A wire network of five cells at flux 1/4 per square

1 1 1 ·
1 1 1 2
3 4 5 5

Equal digits mark the unit squares of one cell, and thin wires follow the cells' outlines. With f = 1/4 flux quanta per square, bound the lowest eigenvalue λ of (−i d/ds − a)², where a is the vector potential along a wire and junctions are Kirchhoff. In a superconductor, λ sets the Little–Parks shift of Tc.

Bounds are rounded outwards (lower ones down, upper ones up). Percentages come from the printed bounds.

From the picture's lower left corner, the junctions are at A(3, 2), B(0, 1), C(1, 1), D(2, 1), E(3, 1), F(4, 1), G(1, 0), H(2, 0). A ring of length P whose flux is δ from an integer costs at least (2πδ/P)². Share out each wire's kinetic energy among rings:

cells enclosed | wires | P | flux | level | share | share×level ≥
1 | AB AE BC CD DE | 10 | 3/2 | π²/100 | 1/2 | 0.0493
2 | AE AF EF | 4 | 1/4 | π²/64 | 2/5 | 0.0616
3 | BC BG CG | 4 | 1/4 | π²/64 | 1/5 | 0.0308
4 | CD CG DH GH | 4 | 1/4 | π²/64 | 1/5 | 0.0308
5 | DE DH EF FH | 6 | 1/2 | π²/36 | 1/5 | 0.0548
3, 4 | BC BG CD DH GH | 6 | 1/2 | π²/36 | 1/10 | 0.0274
1, 2, 3, 5 | AB AF BG CD CG DH FH | 16 | 5/2 | π²/256 | 1/5 | 0.0077
1, 2, 4, 5 | AB AF BC CG FH GH | 14 | 5/2 | π²/196 | 1/5 | 0.0100
1, 3, 4, 5 | AB AE BG EF FH GH | 14 | 5/2 | π²/196 | 1/10 | 0.0050

No wire's shares may exceed 1 in all, and each wire collects share×level from every ring through it. The phase θ is for later.

wire | cells beside it | ℓ | θ = 2πf∫x dy | share used | cost per probability
AB | 1 | 6 | 3π/2 | 1 | 0.0493 + 0.0077 + 0.0100 + 0.0050 = 0.0720
AE | 1, 2 | 1 | −3π/2 | 1 | 0.0493 + 0.0616 + 0.0050 = 0.1159
AF | 2 | 2 | −2π | 4/5 | 0.0616 + 0.0077 + 0.0100 = 0.0793
BC | 1, 3 | 1 | 0 | 1 | 0.0493 + 0.0308 + 0.0274 + 0.0100 = 0.1175
BG | 3 | 2 | 0 | 3/5 | 0.0308 + 0.0274 + 0.0077 + 0.0050 = 0.0709
CD | 1, 4 | 1 | 0 | 1 | 0.0493 + 0.0308 + 0.0274 + 0.0077 = 0.1152
CG | 3, 4 | 1 | −π/2 | 4/5 | 0.0308 + 0.0308 + 0.0077 + 0.0100 = 0.0793
DE | 1, 5 | 1 | 0 | 7/10 | 0.0493 + 0.0548 = 0.1041
DH | 4, 5 | 1 | −π | 7/10 | 0.0308 + 0.0548 + 0.0274 + 0.0077 = 0.1207
EF | 2, 5 | 1 | 0 | 7/10 | 0.0616 + 0.0548 + 0.0050 = 0.1214
FH | 5 | 3 | −2π | 7/10 | 0.0548 + 0.0077 + 0.0100 + 0.0050 = 0.0775
GH | 4 | 1 | 0 | 3/5 | 0.0308 + 0.0274 + 0.0100 + 0.0050 = 0.0732

The cheapest wire bounds the whole, so λ ≥ 0.0709, set by BG. From above, London's trial state has constant modulus. If its phase winds (2, 0, 0, 0, 1) times around the cells, its loop currents 2πj obey Kirchhoff's equations, with lengths as resistances and winding − flux as the source:

10j₁ − j₂ − j₃ − j₄ − j₅ = 2 − 3/2
−j₁ + 4j₂ − j₅ = −1/4
−j₁ + 4j₃ − j₄ = −1/4
−j₁ − j₃ + 4j₄ − j₅ = −1/4
−j₁ − j₂ − j₄ + 6j₅ = 1 − 1/2

Thus j ≈ (0.043252, −0.032417, −0.063777, −0.048362, 0.077079), and Σj×(right side) ≈ 0.09630. Times 4π², over the total length 21, this gives λ ≤ 0.1811. The windings (1, 0, 0, 0, 1) give the next-lowest value, 0.2364.

Solving on each wire gives an exact count. The levels below k² number Σ⌊kℓ/π⌋ plus the negative pivots of the Hermitian matrix with diagonal Σ cot kℓ and off-diagonals −Σexp(iθ)/sin kℓ.

Here every kℓ is below π, so only the pivots count.

k | pivots, A to H | count
0.3562 | 3.21, 2.77, 5.10, 6.45, 4.08, 0.825, 1.39, 0.015 | 0
0.3563 | 3.21, 2.77, 5.09, 6.45, 4.07, 0.821, 1.37, −0.043 | 1

The count gives 0.126878 ≤ λ ≤ 0.126950. The rings reach 56% of that upper bound, and London's exceeds it by 43%.

The three methods at this and other fields:

flux f | rings' bound, best shares | λ | London's bound | windings
1/12 | 0.0250 | 0.0546 to 0.0547 | 0.0564 | (1, 0, 0, 0, 0)
1/6 | 0.0503 | 0.0866 to 0.0867 | 0.129 | (1, 0, 0, 0, 0)
1/4 | 0.0731 | 0.126878 to 0.126950 | 0.182 | (2, 0, 0, 0, 1)
1/3 | 0.0288 | 0.127 to 0.128 | 0.214 | (2, 0, 0, 0, 1)
5/12 | 0.0406 | 0.150 to 0.151 | 0.304 | (3, 0, 0, 0, 1)
1/2 | 0.0629 | 0.141 to 0.142 | 0.310 | (3, 0, 0, 1, 1)